What an optimal P, Q and G certificate looks like

Example 1: the molecule C₂H₇AsO (SMILES C[As](C)O), in 6-31G

The molecule C₂H₇AsO (SMILES C[As](C)O, with its heavy atoms numbered from the left). Its nuclei are fixed at these points, in Å:
C1 −0.425 −0.902 −1.459
As 0.446 0.098 0
C3 −0.425 −0.902 1.459
O −0.725 1.474 0
H5 −0.105 −1.942 −1.449
H6 −1.503 −0.853 −1.325
H7 −0.172 −0.472 −2.426
H8 −1.503 −0.853 1.325
H9 −0.105 −1.942 1.449
H10 −0.172 −0.472 2.426
H11 −0.275 2.318 0
We keep 26 electrons in 51 localized RHF/6-31G orbitals, and freeze 34 core electrons. Filled in Hartree–Fock: 1 = σ(C1–As), 2 = σ(C1–H5), 3 = σ(C1–H6), 4 = σ(C1–H7), 5 = sp(As), 6 = σ(As–C3), 7 = σ(As–O), 8 = σ(C3–H8), 9 = σ(C3–H9), 10 = σ(C3–H10), 11 = sp(O), 12 = pz(O), 13 = σ(O–H11). Empty: 14 = σ*(C1–As), 15 = σ*(C1–H5), 16 = σ*(C1–H6), 17 = σ*(C1–H7), 18 = σ*(As–C3), 19 = σ*(As–O), 20 = σ*(C3–H8), 21 = σ*(C3–H9), 22 = σ*(C3–H10), 23 = σ*(O–H11). Outer (empty, and beyond the valence shells): 24–27 = s, px, py, pz on C1; 28–36 = s, px, py, pz, dxy, dyz, dz², dxz, dx²−y² on As; 37–40 = s, px, py, pz on C3; 41–44 = s, px, py, pz on O; 45 = s on H5; 46 = s on H6; 47 = s on H7; 48 = s on H8; 49 = s on H9; 50 = s on H10; 51 = s on H11.

H is the Hamiltonian in these orbitals, defined by its integrals rounded to doubles, and E₀ is its lowest singlet energy, in this finite basis and not the continuum. Energies are in millihartree, measured from the Hartree–Fock energy, rounded to −2388.46503 hartree. Hartree–Fock means the solution that our iterations reach, which need not be the lowest. Bounds are proved, rounding errors included, and other numbers are only computed. The bounds are rounded outwards, and the windows between them come from the printed numbers. A solve can stop short of its optimum, usually by under 0.1 millihartree, so two solves of the same program can differ slightly.

A lower bound L comes from a semidefinite program that writes H − L as a sum of squares, plus terms that vanish at this electron number and spin. The P, Q and G conditions supply the squares O†O in which O is a sum of terms a_p a_q (P), of terms a†_p a†_q (Q), or of terms a†_p a_q and a constant (G).

An upper bound comes from a trial state, for which we try two or more choices of orbitals and starting point, suggested by a rough solve of a larger program that also has squares of cubic operators, and keep the most promising. Apart from the bound, we compute the state's second-order perturbation correction, from a random sample of its terms if there are too many to sum.

A selected-CI trial state of about 500,000 determinants in localized orbitals gives E₀ ≤ −396.9, and second-order perturbation theory would lower its energy by 23.9. P, Q and G give E₀ ≥ −544.8, so the window between the bounds is 147.9 wide.

Each condition splits into blocks by the spin of O. Singlet P has the terms b(p,q) = (a_p↑ a_q↓ + a_q↑ a_p↓)/√2 and b(p,p) = a_p↑ a_p↓, and singlet Q has their adjoints. Singlet G has e(p,q) = (a†_p↑ a_q↑ + a†_p↓ a_q↓)/√2. For a triplet block we show one spin component, which carries the weight of all three. Every term of G has its Hartree–Fock mean subtracted. A block's weight is the sum of its squared coefficients, its rank counts its orthogonal squares that weigh over 1 millihartree, and its slack is the mean of its squares in the trial state. The slacks add up to the window, apart from rounding. A spin multiplet of squares counts once in the rank, and in full in the weight.
block | rank | weight | slack
singlet P | 697 | 45000 | 13.82
triplet P | 536 | 97000 | 13.16
singlet Q | 39 | 3200 | 10.02
triplet Q | 5 | 410 | 0.80
singlet G | 494 | 71000 | 86.33
triplet G | 287 | 37000 | 23.71

Let Z be a block's Gram matrix, so that its squares sum to Σ Z_AB A†B over its terms A and B. A term's weight is Z_AA. Completing the square on A splits off Z_AA O†O, with O = Σ_B (Z_AB/Z_AA) B. The bound is tight only if O nearly annihilates the ground state. If Hartree–Fock dominates that state, O is built mostly of terms that annihilate Hartree–Fock, and uses the other terms X to cancel what correlation leaves. If X is nearly orthogonal to the rest of those, its best coefficient is about −Σ_B c_B ⟨X†B⟩/⟨X†X⟩, where the c_B are the coefficients of the terms that annihilate Hartree–Fock. Below, means are in the trial state, in thousandths.

Singlet P. Here are some of its heaviest terms.
term | orbitals | weight
b(33,33) | outer dyz(As) | 750
b(36,36) | outer dx²−y²(As) | 750
b(34,34) | outer dz²(As) | 740
b(35,35) | outer dxz(As) | 730
b(32,32) | outer dxy(As) | 730
b(34,32) | outer dz²(As) and outer dxy(As) | 690
b(36,34) | outer dx²−y²(As) and outer dz²(As) | 680
b(35,33) | outer dxz(As) and outer dyz(As) | 650

Complete the square on b(33,33). The largest term of O that doesn't annihilate Hartree–Fock is X = b(5,5), for sp(As), with ⟨X†X⟩ = 982. The largest that do are these.
term B | orbitals | coefficient | ⟨B†B⟩ | ⟨X†B⟩
b(33,33) | outer dyz(As) | 1.00 | 0.0088 | −2
b(34,34) | outer dz²(As) | 0.30 | 0.0097 | −2
b(36,34) | outer dx²−y²(As) and outer dz²(As) | 0.18 | 0.0021 | 1
b(35,35) | outer dxz(As) | 0.15 | 0.013 | −3
b(36,36) | outer dx²−y²(As) | 0.15 | 0.011 | −3
b(32,32) | outer dxy(As) | 0.14 | 0.012 | −3
These suggest −(−1.00·2 − 0.30·2 + 0.18·1 − 0.15·3 − 0.15·3 − 0.14·3)/982 = 0.004 for the coefficient of X, and the certificate has 0.016.
With only the terms that annihilate Hartree–Fock, ⟨O†O⟩ would be 0.16. With all its terms it is 0.13.

Complete the square on b(32,32). The largest term of O that doesn't annihilate Hartree–Fock is X = b(5,5), for sp(As), with ⟨X†X⟩ = 982. The largest that do are these.
term B | orbitals | coefficient | ⟨B†B⟩ | ⟨X†B⟩
b(32,32) | outer dxy(As) | 1.00 | 0.012 | −3
b(36,36) | outer dx²−y²(As) | 0.34 | 0.011 | −3
b(35,35) | outer dxz(As) | 0.16 | 0.013 | −3
b(33,33) | outer dyz(As) | 0.15 | 0.0088 | −2
b(34,34) | outer dz²(As) | 0.09 | 0.0097 | −2
These suggest −(−1.00·3 − 0.34·3 − 0.16·3 − 0.15·2 − 0.09·2)/982 = 0.005 for the coefficient of X, and the certificate has 0.017.
With only the terms that annihilate Hartree–Fock, ⟨O†O⟩ would be 0.17. With all its terms it is 0.12.

Triplet P. Here are some of its heaviest terms.
term | orbitals | weight
a36↑ a5↑ | outer dx²−y²(As) and sp(As) | 2200
a36↑ a32↑ | outer dx²−y²(As) and outer dxy(As) | 2100
a35↑ a5↑ | outer dxz(As) and sp(As) | 2000
a35↑ a34↑ | outer dxz(As) and outer dz²(As) | 2000
a34↑ a33↑ | outer dz²(As) and outer dyz(As) | 1900
a32↑ a5↑ | outer dxy(As) and sp(As) | 1900
a34↑ a5↑ | outer dz²(As) and sp(As) | 1800
a33↑ a5↑ | outer dyz(As) and sp(As) | 1600

Complete the square on a36↑ a5↑. Its largest terms are these.
term B | orbitals | coefficient | ⟨B†B⟩
a36↑ a5↑ | outer dx²−y²(As) and sp(As) | 1.00 | 0.054
a32↑ a7↑ | outer dxy(As) and σ(As–O) | −0.15 | 0.11
a34↑ a5↑ | outer dz²(As) and sp(As) | −0.11 | 0.075
a29↑ a5↑ | outer px(As) and sp(As) | −0.10 | 0.66
a28↑ a5↑ | outer s(As) and sp(As) | −0.09 | 0.57
With only the terms that annihilate Hartree–Fock, ⟨O†O⟩ would be 0.02. With all its terms it is 0.02.

Complete the square on a32↑ a5↑. Its largest terms are these.
term B | orbitals | coefficient | ⟨B†B⟩
a32↑ a5↑ | outer dxy(As) and sp(As) | 1.00 | 0.071
a36↑ a7↑ | outer dx²−y²(As) and σ(As–O) | 0.16 | 0.079
a30↑ a5↑ | outer py(As) and sp(As) | −0.16 | 0.77
a34↑ a5↑ | outer dz²(As) and sp(As) | −0.16 | 0.075
a36↑ a6↑ | outer dx²−y²(As) and σ(As–C3) | −0.09 | 0.082
a36↑ a1↑ | outer dx²−y²(As) and σ(C1–As) | −0.09 | 0.082
a34↑ a1↑ | outer dz²(As) and σ(C1–As) | 0.08 | 0.074
With only the terms that annihilate Hartree–Fock, ⟨O†O⟩ would be 0.03. With all its terms it is 0.03.

Singlet Q. Here are some of its heaviest terms.
term | orbitals | weight
b(11,11)† | sp(O) | 300
b(10,10)† | σ(C3–H10) | 200
b(2,2)† | σ(C1–H5) | 200
b(3,3)† | σ(C1–H6) | 200
b(13,13)† | σ(O–H11) | 180
b(5,5)† | sp(As) | 170
b(12,12)† | pz(O) | 140
b(12,11)† | pz(O) and sp(O) | 140

Complete the square on b(11,11)†. The largest term of O that doesn't annihilate Hartree–Fock is X = b(23,23)†, for σ*(O–H11), with ⟨X†X⟩ = 984. The largest that do are these.
term B | orbitals | coefficient | ⟨B†B⟩ | ⟨X†B⟩
b(11,11)† | sp(O) | 1.00 | 3.4 | −17
b(12,12)† | pz(O) | 0.29 | 3.7 | −12
b(13,13)† | σ(O–H11) | 0.27 | 7.3 | −77
b(7,7)† | σ(As–O) | 0.24 | 7.1 | −8
b(13,11)† | σ(O–H11) and sp(O) | 0.16 | 2.1 | 20
b(11,7)† | sp(O) and σ(As–O) | 0.13 | 2.3 | −2
These suggest −(−1.00·17 − 0.29·12 − 0.27·77 − 0.24·8 + 0.16·20 − 0.13·2)/984 = 0.041 for the coefficient of X, and the certificate has 0.060.
With only the terms that annihilate Hartree–Fock, ⟨O†O⟩ would be 7.4. With all its terms it is 3.1.

Triplet Q. Here are some of its heaviest terms.
term | orbitals | weight
a†19↑ a†7↑ | σ*(As–O) and σ(As–O) | 140
a†23↑ a†13↑ | σ*(O–H11) and σ(O–H11) | 64
a†12↑ a†11↑ | pz(O) and sp(O) | 32
a†12↑ a†7↑ | pz(O) and σ(As–O) | 20
a†14↑ a†1↑ | σ*(C1–As) and σ(C1–As) | 19

Complete the square on a†19↑ a†7↑. The largest term of O that doesn't annihilate Hartree–Fock is X = a†42↑ a†19↑, for outer px(O) and σ*(As–O), with ⟨X†X⟩ = 976. The largest that do are these.
term B | orbitals | coefficient | ⟨B†B⟩ | ⟨X†B⟩
a†19↑ a†7↑ | σ*(As–O) and σ(As–O) | 1.00 | 4.5 | −6
a†23↑ a†13↑ | σ*(O–H11) and σ(O–H11) | −0.64 | 3.0 | 0
a†14↑ a†1↑ | σ*(C1–As) and σ(C1–As) | −0.22 | 4.5 | 0
a†18↑ a†6↑ | σ*(As–C3) and σ(As–C3) | 0.22 | 4.5 | 0
a†41↑ a†7↑ | outer s(O) and σ(As–O) | 0.21 | 14.5 | 0
These suggest −(−1.00·6)/976 = 0.006 for the coefficient of X, and the certificate has 0.011.
With only the terms that annihilate Hartree–Fock, ⟨O†O⟩ would be 3.8. With all its terms it is 3.7.

Singlet G. Here are some of its heaviest terms.
term | orbitals | weight
e(5,36) | outer dx²−y²(As) → sp(As) | 910
e(5,35) | outer dxz(As) → sp(As) | 860
e(5,32) | outer dxy(As) → sp(As) | 810
e(5,34) | outer dz²(As) → sp(As) | 740
e(13,23) | σ*(O–H11) → σ(O–H11) | 730
e(12,44) | outer pz(O) → pz(O) | 730
e(4,47) | outer s(H7) → σ(C1–H7) | 670
e(9,49) | outer s(H9) → σ(C3–H9) | 670

Complete the square on e(5,36). The largest term of O that doesn't annihilate Hartree–Fock is X = e(19,5), for sp(As) → σ*(As–O), with ⟨X†X⟩ = 973. The largest that do are these.
term B | orbitals | coefficient | ⟨B†B⟩ | ⟨X†B⟩
e(5,36) | outer dx²−y²(As) → sp(As) | 1.00 | 0.048 | 3
e(6,35) | outer dxz(As) → σ(As–C3) | 0.22 | 0.043 | 2
e(1,35) | outer dxz(As) → σ(C1–As) | −0.22 | 0.043 | −2
e(7,32) | outer dxy(As) → σ(As–O) | 0.21 | 0.068 | 4
e(5,29) | outer px(As) → sp(As) | −0.14 | 1.8 | −1
e(5,28) | outer s(As) → sp(As) | −0.12 | 1.6 | 3
e(5,34) | outer dz²(As) → sp(As) | −0.12 | 0.025 | −1
e(1,32) | outer dxy(As) → σ(C1–As) | −0.12 | 0.025 | 1
These suggest −(1.00·3 + 0.22·2 + 0.22·2 + 0.21·4 + 0.14·1 − 0.12·3 + 0.12·1 − 0.12·1)/973 = −0.005 for the coefficient of X, and the certificate has −0.012.
With only the terms that annihilate Hartree–Fock, ⟨O†O⟩ would be 0.30. With all its terms it is 0.15.

Complete the square on e(9,49). The largest term of O that doesn't annihilate Hartree–Fock is X = e(49,9), for σ(C3–H9) → outer s(H9), with ⟨X†X⟩ = 987. The largest that do are these.
term B | orbitals | coefficient | ⟨B†B⟩ | ⟨X†B⟩
e(9,49) | outer s(H9) → σ(C3–H9) | 1.00 | 1.4 | −25
e(9,21) | σ*(C3–H9) → σ(C3–H9) | 0.33 | 10.6 | −5
e(9,9) | σ(C3–H9) | −0.19 | 21.4 | −1
e(21,21) | σ*(C3–H9) | −0.17 | 17.4 | 0
e(49,49) | outer s(H9) | −0.11 | 1.9 | 1
e(21,49) | outer s(H9) → σ*(C3–H9) | −0.08 | 1.2 | 0
e(9,39) | outer py(C3) → σ(C3–H9) | −0.07 | 1.8 | 9
e(8,49) | outer s(H9) → σ(C3–H8) | −0.07 | 0.057 | 1
These suggest −(−1.00·25 − 0.33·5 + 0.19·1 − 0.11·1 − 0.07·9 − 0.07·1)/987 = 0.028 for the coefficient of X, and the certificate has 0.038.
With only the terms that annihilate Hartree–Fock, ⟨O†O⟩ would be 2.7. With all its terms it is 0.61.

Triplet G. Here are some of its heaviest terms.
term | orbitals | weight
a†5↓ a36↑ | outer dx²−y²(As) → sp(As) | 1000
a†5↓ a35↑ | outer dxz(As) → sp(As) | 820
a†5↓ a32↑ | outer dxy(As) → sp(As) | 820
a†5↓ a34↑ | outer dz²(As) → sp(As) | 770
a†8↓ a48↑ | outer s(H8) → σ(C3–H8) | 640
a†5↓ a33↑ | outer dyz(As) → sp(As) | 630
a†10↓ a50↑ | outer s(H10) → σ(C3–H10) | 600
a†13↓ a51↑ | outer s(H11) → σ(O–H11) | 530

Complete the square on a†5↓ a36↑. The largest term of O that doesn't annihilate Hartree–Fock is X = a†29↓ a5↑, for sp(As) → outer px(As), with ⟨X†X⟩ = 985. The largest that do are these.
term B | orbitals | coefficient | ⟨B†B⟩ | ⟨X†B⟩
a†5↓ a36↑ | outer dx²−y²(As) → sp(As) | 1.00 | 0.046 | −2
a†1↓ a35↑ | outer dxz(As) → σ(C1–As) | −0.19 | 0.015 | 1
a†6↓ a35↑ | outer dxz(As) → σ(As–C3) | 0.19 | 0.015 | −1
a†7↓ a32↑ | outer dxy(As) → σ(As–O) | 0.17 | 0.020 | −1
a†5↓ a34↑ | outer dz²(As) → sp(As) | −0.15 | 0.045 | 1
These suggest −(−1.00·2 − 0.19·1 − 0.19·1 − 0.17·1 − 0.15·1)/985 = 0.003 for the coefficient of X, and the certificate has 0.008.
With only the terms that annihilate Hartree–Fock, ⟨O†O⟩ would be 0.15. With all its terms it is 0.05.

Complete the square on a†13↓ a51↑. The largest term of O that doesn't annihilate Hartree–Fock is X = a†23↓ a13↑, for σ(O–H11) → σ*(O–H11), with ⟨X†X⟩ = 983. The largest that do are these.
term B | orbitals | coefficient | ⟨B†B⟩ | ⟨X†B⟩
a†13↓ a51↑ | outer s(H11) → σ(O–H11) | 1.00 | 0.50 | 10
a†13↓ a23↑ | σ*(O–H11) → σ(O–H11) | 0.32 | 6.9 | 77
a†23↓ a51↑ | outer s(H11) → σ*(O–H11) | 0.25 | 0.69 | 2
a†11↓ a51↑ | outer s(H11) → sp(O) | −0.11 | 0.060 | −4
a†23↓ a23↑ | σ*(O–H11) | 0.10 | 4.4 | −3
These suggest −(1.00·10 + 0.32·77 + 0.25·2 + 0.11·4 − 0.10·3)/983 = −0.036 for the coefficient of X, and the certificate has −0.042.
With only the terms that annihilate Hartree–Fock, ⟨O†O⟩ would be 2.0. With all its terms it is 0.38.

Example 2: methyl hydroperoxide with its C–O2–O3 angle at 120°, in 6-31G

The definitions and methods carry over from above, with every symbol now referring to this example.

Methyl hydroperoxide (CH₄O₂, SMILES COO, with its heavy atoms numbered from the left), with its C–O2–O3 angle set to 120°. Its nuclei are fixed at these points, in Å:
C −0.16 1.219 0
O2 0.48 −0.027 0
O3 −0.296 −1.229 0
H4 −0.777 1.349 −0.894
H5 −0.777 1.349 0.894
H6 0.657 1.938 0
H7 0.388 −1.91 0
We keep 20 electrons in 32 localized RHF/6-31G orbitals, and freeze 6 core electrons. Filled in Hartree–Fock: 1 = σ(C–O2), 2 = σ(C–H4), 3 = σ(C–H5), 4 = σ(C–H6), 5 = sp(O2), 6 = pz(O2), 7 = σ(O2–O3), 8 = sp(O3), 9 = pz(O3), 10 = σ(O3–H7). Empty: 11 = σ*(C–O2), 12 = σ*(C–H4), 13 = σ*(C–H5), 14 = σ*(C–H6), 15 = σ*(O2–O3), 16 = σ*(O3–H7). Outer (empty, and beyond the valence shells): 17–20 = s, px, py, pz on C; 21–24 = s, px, py, pz on O2; 25–28 = s, px, py, pz on O3; 29 = s on H4; 30 = s on H5; 31 = s on H6; 32 = s on H7.

Energies are in millihartree, measured from the Hartree–Fock energy, rounded to −189.71229 hartree.

A selected-CI trial state of about 2 million determinants in localized orbitals gives E₀ ≤ −365.7, and second-order perturbation theory would lower its energy by 3.0. P, Q and G give E₀ ≥ −466.2, so the window between the bounds is 100.5 wide.

block | rank | weight | slack
singlet P | 236 | 15000 | 7.78
triplet P | 169 | 32000 | 9.66
singlet Q | 33 | 3200 | 7.49
triplet Q | 7 | 1100 | 2.98
singlet G | 226 | 42000 | 54.87
triplet G | 136 | 18000 | 17.56

Singlet P. Here are some of its heaviest terms.
term | orbitals | weight
b(32,32) | outer s(H7) | 320
b(32,16) | outer s(H7) and σ*(O3–H7) | 290
b(31,31) | outer s(H6) | 290
b(29,29) | outer s(H4) | 280
b(29,12) | outer s(H4) and σ*(C–H4) | 240
b(31,14) | outer s(H6) and σ*(C–H6) | 240
b(26,25) | outer px(O3) and outer s(O3) | 170
b(22,21) | outer px(O2) and outer s(O2) | 160

Complete the square on b(32,32). The largest term of O that doesn't annihilate Hartree–Fock is X = b(10,10), for σ(O3–H7), with ⟨X†X⟩ = 981. The largest that do are these.
term B | orbitals | coefficient | ⟨B†B⟩ | ⟨X†B⟩
b(32,32) | outer s(H7) | 1.00 | 0.36 | −17
b(32,16) | outer s(H7) and σ*(O3–H7) | 0.45 | 0.43 | −18
b(16,16) | σ*(O3–H7) | 0.40 | 7.5 | −76
b(32,10) | outer s(H7) and σ(O3–H7) | −0.23 | 0.48 | 4
b(16,10) | σ*(O3–H7) and σ(O3–H7) | −0.19 | 7.9 | −10
b(32,26) | outer s(H7) and outer px(O3) | 0.16 | 0.029 | −2
b(26,25) | outer px(O3) and outer s(O3) | 0.10 | 1.1 | −5
These suggest −(−1.00·17 − 0.45·18 − 0.40·76 − 0.23·4 + 0.19·10 − 0.16·2 − 0.10·5)/981 = 0.056 for the coefficient of X, and the certificate has 0.076.
With only the terms that annihilate Hartree–Fock, ⟨O†O⟩ would be 4.0. With all its terms it is 0.54.

Complete the square on b(29,29). The largest term of O that doesn't annihilate Hartree–Fock is X = b(2,2), for σ(C–H4), with ⟨X†X⟩ = 981. The largest that do are these.
term B | orbitals | coefficient | ⟨B†B⟩ | ⟨X†B⟩
b(29,29) | outer s(H4) | 1.00 | 0.76 | −26
b(12,12) | σ*(C–H4) | 0.39 | 7.7 | −83
b(29,12) | outer s(H4) and σ*(C–H4) | 0.33 | 0.081 | −8
b(29,2) | outer s(H4) and σ(C–H4) | −0.28 | 0.66 | 4
b(12,2) | σ*(C–H4) and σ(C–H4) | −0.28 | 5.3 | −3
b(17,12) | outer s(C) and σ*(C–H4) | 0.15 | 0.084 | 2
b(17,2) | outer s(C) and σ(C–H4) | −0.10 | 0.64 | −2
These suggest −(−1.00·26 − 0.39·83 − 0.33·8 − 0.28·4 + 0.28·3 + 0.15·2 + 0.10·2)/981 = 0.062 for the coefficient of X, and the certificate has 0.081.
With only the terms that annihilate Hartree–Fock, ⟨O†O⟩ would be 4.3. With all its terms it is 0.45.

Triplet P. Here are some of its heaviest terms.
term | orbitals | weight
a29↑ a2↑ | outer s(H4) and σ(C–H4) | 1100
a31↑ a4↑ | outer s(H6) and σ(C–H6) | 1100
a24↑ a6↑ | outer pz(O2) and pz(O2) | 1000
a28↑ a9↑ | outer pz(O3) and pz(O3) | 1000
a25↑ a9↑ | outer s(O3) and pz(O3) | 940
a21↑ a6↑ | outer s(O2) and pz(O2) | 900
a32↑ a10↑ | outer s(H7) and σ(O3–H7) | 770
a21↑ a5↑ | outer s(O2) and sp(O2) | 690

Complete the square on a29↑ a2↑. Its largest terms are these.
term B | orbitals | coefficient | ⟨B†B⟩
a29↑ a2↑ | outer s(H4) and σ(C–H4) | 1.00 | 0.13
a12↑ a2↑ | σ*(C–H4) and σ(C–H4) | 0.49 | 2.0
a29↑ a6↑ | outer s(H4) and pz(O2) | 0.13 | 1.3
a29↑ a3↑ | outer s(H4) and σ(C–H5) | −0.09 | 1.2
a29↑ a1↑ | outer s(H4) and σ(C–O2) | −0.08 | 1.2
a24↑ a2↑ | outer pz(O2) and σ(C–H4) | 0.08 | 7.6
With only the terms that annihilate Hartree–Fock, ⟨O†O⟩ would be 0.20. With all its terms it is 0.21.

Complete the square on a21↑ a5↑. Its largest terms are these.
term B | orbitals | coefficient | ⟨B†B⟩
a21↑ a5↑ | outer s(O2) and sp(O2) | 1.00 | 0.87
a22↑ a5↑ | outer px(O2) and sp(O2) | 0.80 | 1.7
a24↑ a6↑ | outer pz(O2) and pz(O2) | 0.75 | 0.77
a23↑ a7↑ | outer py(O2) and σ(O2–O3) | −0.34 | 0.98
a23↑ a1↑ | outer py(O2) and σ(C–O2) | 0.25 | 1.3
a11↑ a1↑ | σ*(C–O2) and σ(C–O2) | 0.20 | 4.5
a23↑ a5↑ | outer py(O2) and sp(O2) | −0.17 | 1.4
a22↑ a7↑ | outer px(O2) and σ(O2–O3) | −0.16 | 3.7
With only the terms that annihilate Hartree–Fock, ⟨O†O⟩ would be 0.65. With all its terms it is 0.64.

Singlet Q. Here are some of its heaviest terms.
term | orbitals | weight
b(8,8)† | sp(O3) | 360
b(5,5)† | sp(O2) | 340
b(4,4)† | σ(C–H6) | 250
b(2,2)† | σ(C–H4) | 220
b(10,10)† | σ(O3–H7) | 200
b(1,1)† | σ(C–O2) | 160
b(9,8)† | pz(O3) and sp(O3) | 150
b(9,9)† | pz(O3) | 150

Complete the square on b(8,8)†. The largest term of O that doesn't annihilate Hartree–Fock is X = b(15,15)†, for σ*(O2–O3), with ⟨X†X⟩ = 953. The largest that do are these.
term B | orbitals | coefficient | ⟨B†B⟩ | ⟨X†B⟩
b(8,8)† | sp(O3) | 1.00 | 4.1 | −29
b(9,9)† | pz(O3) | 0.31 | 3.9 | −22
b(10,10)† | σ(O3–H7) | 0.27 | 7.5 | −10
b(10,8)† | σ(O3–H7) and sp(O3) | 0.23 | 2.2 | −5
b(7,7)† | σ(O2–O3) | 0.17 | 19.2 | −129
b(15,7)† | σ*(O2–O3) and σ(O2–O3) | −0.15 | 17.9 | 0
These suggest −(−1.00·29 − 0.31·22 − 0.27·10 − 0.23·5 − 0.17·129)/953 = 0.065 for the coefficient of X, and the certificate has 0.094.
With only the terms that annihilate Hartree–Fock, ⟨O†O⟩ would be 10.3. With all its terms it is 2.8.

Triplet Q. Here are some of its heaviest terms.
term | orbitals | weight
a†15↑ a†7↑ | σ*(O2–O3) and σ(O2–O3) | 400
a†11↑ a†1↑ | σ*(C–O2) and σ(C–O2) | 240
a†16↑ a†10↑ | σ*(O3–H7) and σ(O3–H7) | 69
a†15↑ a†5↑ | σ*(O2–O3) and sp(O2) | 67
a†15↑ a†8↑ | σ*(O2–O3) and sp(O3) | 64
a†15↑ a†1↑ | σ*(O2–O3) and σ(C–O2) | 44
a†15↑ a†10↑ | σ*(O2–O3) and σ(O3–H7) | 34
a†6↑ a†5↑ | pz(O2) and sp(O2) | 16

Complete the square on a†15↑ a†7↑. The largest term of O that doesn't annihilate Hartree–Fock is X = a†27↑ a†15↑, for outer py(O3) and σ*(O2–O3), with ⟨X†X⟩ = 962. The largest that do are these.
term B | orbitals | coefficient | ⟨B†B⟩ | ⟨X†B⟩
a†15↑ a†7↑ | σ*(O2–O3) and σ(O2–O3) | 1.00 | 5.4 | −10
a†11↑ a†1↑ | σ*(C–O2) and σ(C–O2) | −0.29 | 4.0 | 0
a†16↑ a†10↑ | σ*(O3–H7) and σ(O3–H7) | −0.29 | 3.0 | 0
a†15↑ a†5↑ | σ*(O2–O3) and sp(O2) | 0.23 | 7.7 | 2
a†15↑ a†1↑ | σ*(O2–O3) and σ(C–O2) | 0.20 | 13.9 | 1
a†15↑ a†8↑ | σ*(O2–O3) and sp(O3) | 0.16 | 7.2 | 1
a†15↑ a†10↑ | σ*(O2–O3) and σ(O3–H7) | 0.14 | 11.8 | 4
These suggest −(−1.00·10 + 0.23·2 + 0.20·1 + 0.16·1 + 0.14·4)/962 = 0.009 for the coefficient of X, and the certificate has 0.007.
With only the terms that annihilate Hartree–Fock, ⟨O†O⟩ would be 3.7. With all its terms it is 3.5.

Singlet G. Here are some of its heaviest terms.
term | orbitals | weight
e(9,28) | outer pz(O3) → pz(O3) | 770
e(6,24) | outer pz(O2) → pz(O2) | 750
e(10,16) | σ*(O3–H7) → σ(O3–H7) | 690
e(1,11) | σ*(C–O2) → σ(C–O2) | 690
e(7,15) | σ*(O2–O3) → σ(O2–O3) | 670
e(3,30) | outer s(H5) → σ(C–H5) | 640
e(4,31) | outer s(H6) → σ(C–H6) | 610
e(10,32) | outer s(H7) → σ(O3–H7) | 570

Complete the square on e(9,28). The largest term of O that doesn't annihilate Hartree–Fock is X = e(28,9), for pz(O3) → outer pz(O3), with ⟨X†X⟩ = 994. The largest that do are these.
term B | orbitals | coefficient | ⟨B†B⟩ | ⟨X†B⟩
e(9,28) | outer pz(O3) → pz(O3) | 1.00 | 12.7 | −51
e(8,25) | outer s(O3) → sp(O3) | 0.49 | 4.2 | −35
e(10,16) | σ*(O3–H7) → σ(O3–H7) | −0.31 | 13.0 | 50
e(8,26) | outer px(O3) → sp(O3) | −0.27 | 4.5 | 37
e(9,9) | pz(O3) | −0.27 | 14.0 | −7
e(7,27) | outer py(O3) → σ(O2–O3) | 0.26 | 2.1 | −24
e(10,25) | outer s(O3) → σ(O3–H7) | 0.26 | 0.31 | −8
These suggest −(−1.00·51 − 0.49·35 − 0.31·50 − 0.27·37 + 0.27·7 − 0.26·24 − 0.26·8)/994 = 0.101 for the coefficient of X, and the certificate has 0.136.
With only the terms that annihilate Hartree–Fock, ⟨O†O⟩ would be 63.6. With all its terms it is 1.9.

Complete the square on e(7,15). The largest term of O that doesn't annihilate Hartree–Fock is X = e(15,7), for σ(O2–O3) → σ*(O2–O3), with ⟨X†X⟩ = 965. The largest that do are these.
term B | orbitals | coefficient | ⟨B†B⟩ | ⟨X†B⟩
e(7,15) | σ*(O2–O3) → σ(O2–O3) | 1.00 | 33.4 | −129
e(8,8) | sp(O3) | −0.48 | 14.4 | 0
e(9,9) | pz(O3) | −0.44 | 14.0 | 0
e(10,10) | σ(O3–H7) | −0.42 | 20.7 | 0
e(5,5) | sp(O2) | 0.41 | 15.0 | −1
e(6,6) | pz(O2) | 0.38 | 14.9 | 0
e(28,28) | outer pz(O3) | −0.36 | 11.5 | 0
e(1,1) | σ(C–O2) | 0.35 | 22.2 | 0
These suggest −(−1.00·129 − 0.41·1)/965 = 0.134 for the coefficient of X, and the certificate has 0.227.
With only the terms that annihilate Hartree–Fock, ⟨O†O⟩ would be 93.7. With all its terms it is 4.8.

Triplet G. Here are some of its heaviest terms.
term | orbitals | weight
a†3↓ a30↑ | outer s(H5) → σ(C–H5) | 560
a†4↓ a31↑ | outer s(H6) → σ(C–H6) | 560
a†10↓ a32↑ | outer s(H7) → σ(O3–H7) | 510
a†10↓ a16↑ | σ*(O3–H7) → σ(O3–H7) | 320
a†6↓ a24↑ | outer pz(O2) → pz(O2) | 300
a†9↓ a28↑ | outer pz(O3) → pz(O3) | 300
a†9↓ a25↑ | outer s(O3) → pz(O3) | 280
a†6↓ a21↑ | outer s(O2) → pz(O2) | 260

Complete the square on a†3↓ a30↑. The largest term of O that doesn't annihilate Hartree–Fock is X = a†13↓ a3↑, for σ(C–H5) → σ*(C–H5), with ⟨X†X⟩ = 982. The largest that do are these.
term B | orbitals | coefficient | ⟨B†B⟩ | ⟨X†B⟩
a†3↓ a30↑ | outer s(H5) → σ(C–H5) | 1.00 | 0.91 | 6
a†3↓ a13↑ | σ*(C–H5) → σ(C–H5) | 0.38 | 7.9 | 83
a†3↓ a17↑ | outer s(C) → σ(C–H5) | 0.16 | 0.15 | −2
a†13↓ a30↑ | outer s(H5) → σ*(C–H5) | 0.14 | 1.3 | 2
a†3↓ a24↑ | outer pz(O2) → σ(C–H5) | −0.09 | 0.13 | −3
a†6↓ a30↑ | outer s(H5) → pz(O2) | −0.09 | 0.029 | −2
These suggest −(1.00·6 + 0.38·83 − 0.16·2 + 0.14·2 + 0.09·3 + 0.09·2)/982 = −0.039 for the coefficient of X, and the certificate has −0.045.
With only the terms that annihilate Hartree–Fock, ⟨O†O⟩ would be 2.7. With all its terms it is 0.20.

Complete the square on a†4↓ a31↑. The largest term of O that doesn't annihilate Hartree–Fock is X = a†14↓ a4↑, for σ(C–H6) → σ*(C–H6), with ⟨X†X⟩ = 983. The largest that do are these.
term B | orbitals | coefficient | ⟨B†B⟩ | ⟨X†B⟩
a†4↓ a31↑ | outer s(H6) → σ(C–H6) | 1.00 | 0.86 | 6
a†4↓ a14↑ | σ*(C–H6) → σ(C–H6) | 0.43 | 7.8 | 83
a†4↓ a17↑ | outer s(C) → σ(C–H6) | 0.20 | 0.14 | −2
a†14↓ a31↑ | outer s(H6) → σ*(C–H6) | 0.13 | 1.1 | 2
a†4↓ a21↑ | outer s(O2) → σ(C–H6) | −0.12 | 0.067 | −1
a†4↓ a4↑ | σ(C–H6) | 0.09 | 5.1 | 2
a†4↓ a23↑ | outer py(O2) → σ(C–H6) | −0.09 | 0.059 | −1
These suggest −(1.00·6 + 0.43·83 − 0.20·2 + 0.13·2 + 0.12·1 + 0.09·2 + 0.09·1)/983 = −0.043 for the coefficient of X, and the certificate has −0.049.
With only the terms that annihilate Hartree–Fock, ⟨O†O⟩ would be 2.9. With all its terms it is 0.22.